Density-matrix bounds for triplet borylcarbene (H₂BCH) as the B–C bond stretches, (6e, 7o)

The model geometry, chosen for the triplet, is planar Cs, with these bond lengths in Å: B–C 1.51; C–H1 1.09; B–H2 1.21; B–H3 1.20. Angles: H2–B–C 120°, H3–B–C 121°, H1–C–B 145°. Dihedral: H2–B–C–H1 0°. From there B–C is set to r = 1.3, 1.51, 1.8, 2.2, 2.6, 3 and 3.8 Å, the pieces moving rigidly. At each point H is the Coulomb Hamiltonian of 6 electrons in the 7 natural orbitals of a ³A″ CASSCF/cc-pVDZ solution, with 4 inner orbitals (4 a′) kept full. This finite model is defined by its integrals in double precision, and its lower bounds say nothing about the continuum.

Orbitals at 1.51 Å (Cs labels; main atomic weights):
1 (a′): σ(B–C, B–H2); B 2s 23%, C 2p 21%, H2 1s 21%
2 (a′): σ(B–C, B–H2); B 2p 45%, H2 1s 27%
3 (a′): on C; C 2p 85%, C 2s 8%
4 (a″): π(B–C); C 2p 79%, B 2p 20%
5 (a′): σ*(B–C, B–H2); B 2s 37%, H2 1s 28%, B 2p 15%
6 (a′): σ*(B–C, B–H2); B 2p 48%, H2 1s 19%
7 (a″): π*(B–C); B 2p 69%, C 2p 19%, non-valence 12%

E(r) is H's lowest triplet eigenvalue, in millihartree (mEh) from −64.191 hartree. The correlation energy will mean its depth below Φ, the high-spin determinant of these orbitals with most weight in that state. How do the lower bounds hold up along this path, and what do they prove about its shape?

Energy bounds are rounded outwards (lower ones down, upper ones up). The gaps and percentages that follow come from the printed numbers, and are rounded up where marked ≤.

⟨H⟩ is linear in the one- and two-electron density matrices (the moments), so its minimum under conditions that every state obeys is a lower bound, here certified in interval arithmetic. The minimizing moments are called the optimum. With annihilators a, occupations n = a†a and their total N, ⟨B†B⟩ ≥ 0 for any linear combination B of monomials aa (D), a†a† (Q) or a†a (G). For aaa (T1) or a†aa (T2), the three-electron terms cancel in ⟨B†B + BB†⟩ ≥ 0. With S_z = S = 1, the sum rules are ⟨X(N↑ − 4)⟩ = ⟨X(N↓ − 2)⟩ = ⟨XS₊⟩ = 0 for X = 1 or a†a.

Full CI gives the trial state Ψ (³A″), which is numerically exact, so the gaps below are the lower bounds' own slack.
r | natural occupations | weight of Φ | correlation energy | E ≤
1.3 Å | 1.99 1.98 1.00 1.00 0.02 0.01 0.01 | 0.98 | 35.8 | 5.414
1.51 Å | 1.98 1.98 1.00 0.99 0.02 0.02 0.01 | 0.97 | 39.1 | −39.226
1.8 Å | 1.98 1.96 1.00 0.99 0.03 0.02 0.01 | 0.96 | 45.7 | −17.185
2.2 Å | 1.98 1.92 1.00 0.99 0.08 0.02 0.02 | 0.93 | 57.1 | 45.148
2.6 Å | 1.97 1.80 1.00 0.99 0.21 0.02 0.01 | 0.86 | 75.2 | 94.712
3 Å | 1.97 1.61 1.00 0.98 0.41 0.02 0.01 | 0.74 | 104 | 122.420
3.8 Å | 1.98 1.20 1.00 0.99 0.81 0.02 0.01 | 0.47 | 195 | 138.845
At 3.8 Å, Φ is a poor reference. It may lie well above the Hartree–Fock determinant, which would make the relative gaps there look smaller.

Lower bounds, with each gap as a share of the correlation energy:
r | DQ | DQG | DQG+T1 | DQG+T1+T2
1.3 Å | −81.1 (242%) | 1.49 (11%) | 4.572 (2.4%) | 5.366 (0.13%)
1.51 Å | −148.4 (279%) | −43.02 (9.7%) | −40.034 (2.1%) | −39.280 (0.14%)
1.8 Å | −186.4 (370%) | −20.68 (7.6%) | −18.051 (1.9%) | −17.239 (0.12%)
2.2 Å | −245 (508%) | 41.84 (5.8%) | 44.096 (1.8%) | 45.098 (0.088%)
2.6 Å | −316 (546%) | 93.159 (2.1%) | 94.045 (0.89%) | 94.695 (0.023%)
3 Å | −393 (496%) | 121.184 (1.2%) | 121.883 (0.52%) | 122.408 (0.012%)
3.8 Å | −515 (335%) | 138.018 (0.42%) | 138.524 (0.16%) | 138.843 (≤ 0.0011%)
mean seconds | 0.3 | 0.5 | 0.9 | 7.0

Next is the DQG optimum, uncertified. An eigenvalue is the least value of a condition's mean square over B with coefficients of norm 1 (– if above −10⁻⁵).
r | DQG gap | largest difference from Ψ's occupations | T1 eigenvalue | T2 eigenvalue | gap closed by T1
1.3 Å | 3.924 | 0.0038 | −0.0030 | −0.0051 | 79%
1.51 Å | 3.794 | 0.0041 | −0.0032 | −0.0059 | 79%
1.8 Å | 3.495 | 0.0044 | −0.0036 | −0.0069 | 75%
2.2 Å | 3.308 | 0.0059 | −0.0041 | −0.0075 | 68%
2.6 Å | 1.553 | 0.0015 | −0.0028 | −0.0053 | 57%
3 Å | 1.236 | 0.0019 | −0.0027 | −0.0057 | 57%
3.8 Å | 0.827 | 0.0056 | −0.0029 | −0.0068 | 61%

At 1.3 Å, where the DQG gap is largest in mEh, Ψ has the leading weights |2211000⟩ 0.977, |2011200⟩ 0.0058, |1210011⟩ 0.0027 (digits are occupations of that point's natural orbitals, in order). The DQG optimum violates T1, for example on orbitals 1 [σ(B–C)], 4 [π(B–C)], 6 [π*(B–C)] and 7 [σ*(B–C)]. Take B₁ = a₇↑a₆↓a₆↑ and B₂ = a₆↑a₄↑a₁↓ (braces are anticommutators).
rounded mean of | Ψ | DQG
{B₁†, B₁} = n₆↑n₆↓n₇↑ + (1−n₆↑)(1−n₆↓)(1−n₇↑) = 1 − n₆↑ − n₆↓ − n₇↑ + n₆↑n₆↓ + n₆↑n₇↑ + n₆↓n₇↑ | 0.9877 | 0.9871
{B₂†, B₂} = n₁↓n₄↑n₆↑ + (1−n₁↓)(1−n₄↑)(1−n₆↑) | 0.0014 | −0.0002
{B₁†, B₂} = [n₆↑ + (1−n₆↑)]a†₆↓a†₇↑a₄↑a₁↓ = a†₆↓a†₇↑a₄↑a₁↓ | −0.0148 | −0.0206
The last column's −0.0002 for B₂ is already impossible, and the cross term makes it worse. For B = B₁ + 28B₂, ⟨B†B + BB†⟩ = 0.9871 − 784×0.0002 − 56×0.0206 = −0.3233, against 1.2565 in Ψ. Alone, this 2×2 block gains next to nothing.

That optimum also violates T2, for example on orbitals 1 [σ(B–C)], 2 [σ(B–H2)] and 5 [σ*(B–H2)]. For B = a†₁↓a₅↓a₂↑, {B†, B} = (1−n₁↓)n₂↑n₅↓ + n₁↓(1−n₂↑)(1−n₅↓) = n₁↓ − n₁↓n₂↑ − n₁↓n₅↓ + n₂↑n₅↓ has the mean 0.0021 in Ψ, but −0.0005 in that optimum. Alone, this inequality gains next to nothing.

At 1.51 Å, Ψ has the leading weights |2211000⟩ 0.974, |1111110⟩ 0.0043, |0211200⟩ 0.0021. The DQG optimum violates T1, for example on orbitals 2 [σ(B–C, B–H2)], 3 [on C] and 5, 6 [σ*(B–C, B–H2)]. Take B₁ = a₆↑a₅↑a₃↑ and B₂ = a₆↑a₅↑a₂↑.
rounded mean of | Ψ | DQG
{B₁†, B₁} = n₃↑n₅↑n₆↑ + (1−n₃↑)(1−n₅↑)(1−n₆↑) = 1 − n₃↑ − n₅↑ − n₆↑ + n₃↑n₅↑ + n₃↑n₆↑ + n₅↑n₆↑ | 0.0010 | 0.0009
{B₂†, B₂} = n₂↑n₅↑n₆↑ + (1−n₂↑)(1−n₅↑)(1−n₆↑) | 0.0006 | 0.0001
{B₁†, B₂} = [n₅↑n₆↑ − (1−n₅↑)(1−n₆↑)]a†₃↑a₂↑ = −(1 − n₅↑ − n₆↑)a†₃↑a₂↑ | 0.0006 | 0.0013
In the last column the cross term's size exceeds the Cauchy–Schwarz limit √(0.0009×0.0001) = 0.0003. For B = B₁ − B₂, ⟨B†B + BB†⟩ = 0.0009 + 0.0001 − 2×0.0013 = −0.0016, against 0.0004 in Ψ. Alone, this 2×2 block gives E ≥ −43.00, closing 0.5% of the gap.

That optimum also violates T2, for example on orbitals 1, 2 [σ(B–C, B–H2)] and 5, 6 [σ*(B–C, B–H2)]. Take B₁ = a†₁↓a₅↓a₂↑, B₂ = a†₁↓a₅↓a₁↑ and B₃ = a†₁↓a₆↓a₂↑.
rounded mean of | Ψ | DQG
{B₁†, B₁} = (1−n₁↓)n₂↑n₅↓ + n₁↓(1−n₂↑)(1−n₅↓) = n₁↓ − n₁↓n₂↑ − n₁↓n₅↓ + n₂↑n₅↓ | 0.00771 | 0.00815
{B₂†, B₂} = n₁↑(1−n₁↓)n₅↓ + (1−n₁↑)n₁↓(1−n₅↓) | 0.00541 | 0.00349
{B₃†, B₃} = (1−n₁↓)n₂↑n₆↓ + n₁↓(1−n₂↑)(1−n₆↓) | 0.00526 | 0.00238
{B₁†, B₂} = [(1−n₁↓)n₅↓ − n₁↓(1−n₅↓)]a†₂↑a₁↑ = −(n₁↓ − n₅↓)a†₂↑a₁↑ | 0.00145 | 0.00289
{B₁†, B₃} = [(1−n₁↓)n₂↑ − n₁↓(1−n₂↑)]a†₅↓a₆↓ = −(n₁↓ − n₂↑)a†₅↓a₆↓ | −0.00242 | −0.00275
{B₂†, B₃} = [(1−n₁↓) + n₁↓]a†₁↑a†₅↓a₆↓a₂↑ = a†₁↑a†₅↓a₆↓a₂↑ | 0.00213 | 0.00149
For B = B₁ − 2B₂ + 2B₃, the last column gives ⟨B†B + BB†⟩ = 0.00815 + 4×0.00349 + 4×0.00238 − 4×0.00289 − 4×0.00275 − 8×0.00149 = −0.00285, against 0.01787 in Ψ. Alone, this 3×3 block gains next to nothing.

At 3.8 Å, Ψ has the leading weights |2211000⟩ 0.469, |2011200⟩ 0.269, |2111100⟩ 0.227. The DQG optimum violates T2, for example on orbitals 1 [σ(B–H2)], 2 [σ(B–C)] and 5 [σ*(B–C)]. Take B₁ = n₁↑a₂↓, B₂ = n₁↓a₂↓ and B₃ = a†₁↑a₅↑a₁↓.
rounded mean of | Ψ | DQG
{B₁†, B₁} = n₁↑n₂↓ + n₁↑(1−n₂↓) = n₁↑ | 0.9874 | 0.9872
{B₂†, B₂} = n₁↓n₂↓ + n₁↓(1−n₂↓) | 0.9876 | 0.9872
{B₃†, B₃} = (1−n₁↑)n₁↓n₅↑ + n₁↑(1−n₁↓)(1−n₅↑) | 0.0003 | −0.0007
{B₁†, B₂} = n₁↑n₁↓n₂↓ + n₁↑n₁↓(1−n₂↓) = n₁↑n₁↓ | 0.9872 | 0.9871
{B₁†, B₃} = −a†₁↑a†₂↓a₁↑a†₁↑a₅↑a₁↓ = −a†₁↑a†₂↓a₅↑a₁↓ | 0.0001 | 0.0021
{B₂†, B₃} = −a†₁↑a₅↑a₁↓a†₁↓a†₂↓a₁↓ = a†₁↑a†₂↓a₅↑a₁↓ | −0.0001 | −0.0021
The last column's −0.0007 for B₃ is already impossible, and the cross terms make it worse. For B = B₁ − B₂ − B₃, ⟨B†B + BB†⟩ = 0.9872 + 0.9872 − 0.0007 − 2×0.9871 − 2×0.0021 − 2×0.0021 = −0.0089, against 0.0005 in Ψ. Alone, this 3×3 block, the better of two tried, gives E ≥ 138.061, closing 5.2% of the gap.

One point's lower bound and another's upper bound enclose E(3.8 Å) − E(1.51 Å), which the trial energies put at 178.071.
conditions | at least | at most | width over that
DQG | 138.018 − (−39.226) = 177.244 | 138.845 − (−43.02) = 181.865 | 2.6%
DQG+T1 | 138.524 − (−39.226) = 177.75 | 138.845 − (−40.034) = 178.879 | 0.63%
DQG+T1+T2 | 138.843 − (−39.226) = 178.069 | 138.845 − (−39.280) = 178.125 | 0.031%
DQG proves that 1.51 Å is the lowest of these points in this orbital space, whereas DQ cannot rule out 1.3 Å, 1.8 Å, 2.2 Å, 2.6 Å, 3 Å or 3.8 Å.